Choosing moments to bound the energy of a C₁₄H₁₄ non-Kekulé diradical with one hexagon in the Pariser–Parr–Pople model

The molecule is C₁₄H₁₄, with the SMILES [CH2]C(=C)C1=C([CH2])C(=C)C(=C)C(C=C)=C1. Its 14 carbons, numbered in that order, have one π orbital each, and the 14 bonds are 1–2–3, 4–5–6, 7–8, 9–10, 11–12–13, 2–4, 4–14, 5–7, 7–9, 9–11 and 11–14. The Hamiltonian is H = −t Σ hᵢⱼ + U Σ nᵢ↑nᵢ↓ + Σ Vᵢⱼ(nᵢ − 1)(nⱼ − 1), where hᵢⱼ = Σσ (c†ᵢσ cⱼσ + h.c.) hops along a bond. Here t = 2.4 eV and U = 11.26 eV. The geometry is idealized as flat, with bonds of 1.4 Å, regular rings, radial bonds from the rings and 120° angles in the chains; 1–2–4–5 and 9–11–12–13 are trans. The last sum has each pair of atoms once. At r Å apart, Vᵢⱼ is Ohno's form U/√(1 + (Ur/14.4)²) rounded to 0.01 eV, which at the shortest distances gives 7.59 eV at 1.40 Å, 5.25 eV at 2.425 Å and 4.68 eV at 2.80 Å.

E₀ is the lowest energy of this finite lattice model with 14 π electrons. Which of 11 families of constraints raise a lower bound on it most?

Bounds are rounded outwards (lower ones down, upper ones up), and in the table of candidates, shares between 1.5% and 2% are rounded down. Unless stated otherwise, gaps and percentages come from the printed numbers.

The Hückel levels are ±5.782, ±4.417, ±3.852, ±2.702, ±2.050, ±1.163 and 0 (twice) eV, so 14 free electrons leave an open shell, with two in the two orbitals at 0 eV, at a total of −39.93 eV. With the interaction, the best determinant found, with Sᶻ = 1, gives E₀ ≤ −26.7793 eV, and a matrix-product state of bond dimension 200 gives E₀ ≤ −28.4429 eV. Their difference, 1.6636 eV, serves as the correlation energy.

A ground state makes the matrix ⟨A†B⟩ positive semidefinite for A, B in any list of operators, and has ⟨A†(Σnᵢ − 14)⟩ = 0, so the least ⟨H⟩ under these conditions is a lower bound. The first list has 1, cᵢσ, nᵢ, nᵢ↑nᵢ↓, cᵢ↑cᵢ↓, the spins Sᵢ and their adjoints. Averaging over spin rotations and particle–hole conjugation leaves 426 unknown moments, and the bound is −39.9329 eV, which up to rounding is no better than dropping the interaction. No state has the optimal moments found. They make atom 7 empty, single and double with probabilities p₀ = 0.000, p₁ = 1.000 and p₂ = 0.000, for which Cauchy–Schwarz limits √(⟨h₅₇⟩² + ⟨h₇₈⟩² + ⟨h₇₉⟩²) to √(8p₁)(√p₀ + √p₂) = 0.00, yet they have √(0.772² + 1.660² + 0.775²) = 1.99.

At atom 2 the equations of motion are
  [c₂↑, H] = −2.4c₁↑ − 2.4c₃↑ − 2.4c₄↑ + 11.26n₂↓c₂↑ + φc₂↑,
  [n₂↓c₂↑, H] = 11.26n₂↓c₂↑ + φn₂↓c₂↑ − 2.4(n₂↓c₁↑ − S⁻₂c₁↓ + c†₁↓c₂↑c₂↓) − 2.4(n₂↓c₃↑ − S⁻₂c₃↓ + c†₃↓c₂↑c₂↓) − 2.4(n₂↓c₄↑ − S⁻₂c₄↓ + c†₄↓c₂↑c₂↓),
where φ = 7.59(n₁ − 1) + 7.59(n₃ − 1) + 7.59(n₄ − 1) + 5.25(n₅ − 1) + … is the potential of the other atoms.
They suggest some of these 11 candidates, each taken together with adjoints, spin-rotated images and i ↔ j:
- Hubbard operators: nᵢ↓cᵢ↑ on the 14 atoms
- singlet pairs: cᵢ↑cⱼ↓ − cᵢ↓cⱼ↑ on the 14 bonds
- triplet pairs: cᵢ↑cⱼ↑ on the 14 bonds
- spin-dressed electrons: Sᶻᵢcⱼ↑ + S⁻ᵢcⱼ↓ on the 14 bonds
- pair-dressed holes: c†ⱼ↓cᵢ↑cᵢ↓ on the 14 bonds
- spin-3/2 operators: S⁺ᵢcⱼ↓ on the 14 bonds
- spin-dressed Hubbard operators: Sᶻᵢ(nⱼ↓ − ½)cⱼ↑ + S⁻ᵢ(nⱼ↑ − ½)cⱼ↓ on the 14 bonds
- distant charge dressings: nᵢcₖ↑ on the 20 pairs i, k two bonds apart
- distant pair dressings: c†ₖ↓cᵢ↑cᵢ↓ on the 20 pairs i, k two bonds apart
- two-site density matrices: ρ ⪰ 0 on the 14 bonds
- three-site density matrices: ρ ⪰ 0 on the 20 connected triples

Each round tries every candidate left. The table gives the share of the remaining gap that it closes, and the best is kept. A row ends when its family is kept, and too large means over 3500 moments. Nothing tried in round 5 reaches 2%, so we stop there. Figures for sets whose bounds aren't printed use unrounded values.

candidate | round 1 | round 2 | round 3 | round 4 | round 5
Hubbard operators | 50%
singlet pairs | 28% | 0% | 0% | 0.2% | 1%
triplet pairs | 0% | 0% | 0% | 0% | 0%
spin-dressed electrons | 0% | 13% | 15%
pair-dressed holes | 31% | 2% | 6% | too large | too large
spin-3/2 operators | 0% | 0% | 0% | 1% | 0%
spin-dressed Hubbard operators | 0% | 1% | 1.6% | 3% | too large
distant charge dressings | 0% | 36%
distant pair dressings | 0% | 13% | 5% | too large | too large
two-site density matrices | 24% | 8% | 0.2% | 1% | 0%
three-site density matrices | 50% | 28% | 7% | 11%

round | added | moments | largest block | seconds for the kept set | E₀ ≥ | gap/correlation energy
1 | Hubbard operators | 560 | 28 | 0.2 | −34.2449 | 349%
2 | distant charge dressings | 1389 | 68 | 2.1 | −32.1401 | 222%
3 | spin-dressed electrons | 2355 | 96 | 8.0 | −31.5897 | 189%
4 | three-site density matrices | 2855 | 96 | 17 | −31.2576 | 169%

The distant charge dressings work together with the Hubbard operators: they raise the bound by under 0.001 eV in round 1, but by 2.1048 eV in round 2. Once the Hubbard operators are in, the gain from pair-dressed holes falls from 3.584 eV to 0.134 eV. Leaving one family out of the final set multiplies its gap by 1.24 (Hubbard operators), 1.12 (distant charge dressings), 1.23 (spin-dressed electrons) and 1.12 (three-site density matrices).

Here are some uncertified moments of the optima found, beside the trial state's. Spin correlations are left out where the energy needn't fix them yet.

moment | round 1 | round 2 | round 4 | trial state
⟨n₁↑n₁↓⟩ | 0.080 | 0.081 | 0.109 | 0.106
⟨n₂↑n₂↓⟩ | 0.210 | 0.181 | 0.211 | 0.202
⟨n₃↑n₃↓⟩ | 0.090 | 0.087 | 0.115 | 0.107
⟨n₄↑n₄↓⟩ | 0.207 | 0.206 | 0.208 | 0.186
⟨n₅↑n₅↓⟩ | 0.217 | 0.199 | 0.216 | 0.200
⟨h₁₂⟩ | 1.233 | 1.179 | 1.183 | 1.210
⟨h₂₃⟩ | 1.264 | 1.230 | 1.222 | 1.215
⟨h₂₄⟩ | 0.814 | 0.817 | 0.822 | 0.734
⟨h₄₅⟩ | 0.929 | 0.941 | 0.961 | 0.850
⟨h₄,₁₄⟩ | 1.278 | 1.263 | 1.261 | 1.197
⟨S₁·S₂⟩ | – | – | −0.225 | −0.249
⟨S₂·S₃⟩ | – | – | −0.231 | −0.249
⟨S₂·S₄⟩ | – | – | −0.093 | −0.089
⟨S₄·S₅⟩ | – | – | −0.114 | −0.115

The mean occupations per one-electron orbital, each rounded on its own, are:

level | round 1 | round 2 | round 4 | trial state
−5.782 | 1.998 | 1.989 | 1.987 | 1.975
−4.417 | 1.994 | 1.977 | 1.974 | 1.955
−3.852 | 1.994 | 1.977 | 1.977 | 1.952
−2.702 | 1.974 | 1.951 | 1.954 | 1.919
−2.050 | 1.945 | 1.930 | 1.933 | 1.898
−1.163 | 1.825 | 1.794 | 1.839 | 1.817
0.000 | 1.000 | 1.000 | 1.000 | 1.000
1.163 | 0.176 | 0.206 | 0.161 | 0.183
2.050 | 0.055 | 0.070 | 0.067 | 0.102
2.702 | 0.026 | 0.049 | 0.046 | 0.081
3.852 | 0.006 | 0.023 | 0.023 | 0.048
4.417 | 0.006 | 0.023 | 0.026 | 0.045
5.782 | 0.002 | 0.011 | 0.013 | 0.025

With the multipliers checked in interval arithmetic, the families kept give −31.2576 ≤ E₀ ≤ −28.4429 eV. For the plain Hubbard model on the same graph, in units of t, here is the bracket with the first list and Hubbard operators, and the share of it that one more family closes.

model | Hubbard, U = 1t | Hubbard, U = 2t | Hubbard, U = 4t
E₀ ≤ | −13.594 | −11.141 | −7.702
E₀ ≥ | −13.985 | −11.934 | −9.053
singlet pairs | 0% | 0% | 0%
triplet pairs | 0% | 0% | 0%
spin-dressed electrons | 57% | 57% | 55%
pair-dressed holes | 10% | 9% | 7%
spin-3/2 operators | 0% | 0% | 0%
spin-dressed Hubbard operators | 16% | 20% | 27%
distant charge dressings | 15% | 10% | 5%
distant pair dressings | 10% | 6% | 2%
two-site density matrices | 0% | 0% | 0%
three-site density matrices | 19% | 18% | 18%